A moment bootstrap for the spinless t–V model on the triangular lattice at n = 1/2

Spinless fermions move on an infinite two-dimensional lattice. The bond vectors, in the lattice basis, are (1,0), (0,1), (1,1). Each site has six bonds.

  H = Σ_bonds [−t T_ij + V q_i q_j],

with T_ij = c†_i c_j + h.c. and q_i = n_i − ½. Here t = 1 and V = −0.5. There are n = 1/2 fermions per site, and e is the ground-state energy per site. Which families of operators raise the lower bound on e most?

Bounds on e are rounded outwards (lower ones down, upper ones up), and a tiny safety margin can shift even round values. Gaps and percentages come from the rounded bounds.

For any operators O_a, the matrix ⟨O_a† O_b⟩ is positive semidefinite. The expectation values (moments) of a ground state averaged over the symmetries of H obey this. So the least energy of all symmetric moments that do, and that have the given density, is a lower bound, which a sum of squares certifies. Sites are named by position, so 10 is the site at (1,0). The equation of motion
  [c(11), H] = −[c(00) + c(01) + c(10) + c(12) + c(21) + c(22)] − 0.5 [q(00) + q(01) + q(10) + q(12) + q(21) + q(22)] c(11)
suggests which O to try.

Positive density matrices on single bonds, kept throughout, give e ≥ −2.6251. At that optimum the amplitudes g = ⟨c†_i c_j⟩ around a site have Σg² = 6 × 0.500² ≈ 1.500, above Pauli's limit ⟨n⟩(1 − ⟨n⟩) = 0.500 × 0.500 ≈ 0.250. Operators are taken from windows: those of radius 0 to 3, counted in bonds, around the sites 00 01 hold 2, 10, 24 and 44 sites. Taking as O every c_i and c†_i in the largest window gives −1.1370. With windows of radius 0, 1, 2 and 3 this bound is −2.6251, −1.1937, −1.1509 and −1.1370.

Upper bounds come from trial states. Uncorrelated sites, filled at random, have energy 0. A Hartree–Fock state with about equal densities on all sites gives e ≤ −0.9475. Separate strips holding 8/9 of the bonds, in matrix-product states of bond dimension 50, give e ≤ −0.8587. A gap is the distance from a lower bound to −0.9475, relative to the energy 0.9475 gained over the uncorrelated sites.

Each round now tries every remaining family and keeps the best. One-site operators fill the window of radius 3, and the others that of radius 2, which has 55 bonds. Here a pair i, j is a bond; a triple i, j, k is any three connected sites; l is two bonds from i. Adjoints are included. The 7-site ρ is the density matrix of the sites 00 01 10 11 12 21 22. A ground state also has ⟨[H, O]⟩ = 0, which is tried for number-conserving O of low degree whose equation needs no new moments. Trials above a size limit were skipped. Each entry is the rise of the rounded lower bound, in percent of the distance 0.1895 from −1.1370 to the upper bound, and 0 stands for anything under 0.05.
family | new moments at first | round 1 | round 2 | round 3 | round 4
{n_i, c†_i c_j} | 127 | 53.2 | 0.8 | 0.9 | kept
c_i c_j | 41 | 0 | 0 | 0 | 0
q_i c_j | 192 | 74.3 | kept | kept | kept
c_i c_j c_k | 356 | 0 | 0 | 0 | 0
c†_i c_l | 185 | 0 | 0 | 0.1 | not tried
c_i c_l | 98 | 0 | 0 | 0 | 0
q_i c_l | 433 | 0 | not tried | not tried | not tried
7-site ρ | 190 | 49.0 | 2.1 | kept | kept
⟨[H, O]⟩ = 0 | 0 | no equations | no equations | no equations | 0.4
Most of what {n_i, c†_i c_j} offered in round 1 is also supplied by q_i c_j. Most of what 7-site ρ offered in round 1 is also supplied by q_i c_j.

In the ladder each row adds to those above it. The last columns are some uncertified means at one optimum. Sums and limits use their unrounded values.
added | moments | largest matrix | seconds for this solve alone | lower bound | gap | T_ij | q_i q_j | Σg² | Pauli's limit
bonds only | 3 | 2 | <0.1 | −2.6251 | 177% | 1.000 | −0.250 | 1.500 | 0.250
c_i | 21 | 44 | <0.1 | −1.1370 | 20% | 0.339 | 0.081 | 0.172 | 0.250
q_i c_j | 213 | 154 | 1 | −0.9962 | 5.1% | 0.330 | 0.005 | 0.163 | 0.250
7-site ρ | 379 | 154 | 2 | −0.9923 | 4.7% | 0.331 | −0.001 | 0.165 | 0.250
{n_i, c†_i c_j} | 491 | 155 | 3 | −0.9905 | 4.5% | 0.332 | −0.004 | 0.165 | 0.250
⟨[H, O]⟩ = 0 | 491 | 155 | 2 | −0.9898 | 4.5% | 0.332 | −0.003 | 0.165 | 0.250
all the others at once | 2012 | 313 | 31 | −0.9841 | 3.9% | 0.334 | −0.012 | 0.167 | 0.250

From the bound −0.9898 after round 4, leaving out c_i costs 0.0759; q_i c_j costs 0.0414; 7-site ρ costs 0.0048; {n_i, c†_i c_j} costs 0.0025; ⟨[H, O]⟩ = 0 costs 0.0007.

The gap 0.0366 of the best bound splits among the terms of H by the difference of their uncertified means:
term | coefficient per site | mean in the bound | in the best trial state | part of the gap
T_ij | −3 | 0.3340 | 0.3294 | 0.014
q_i q_j | −1.5 | −0.0120 | −0.0271 | 0.023

Result: −0.9841 ≤ e ≤ −0.9475, a gap of 3.9%.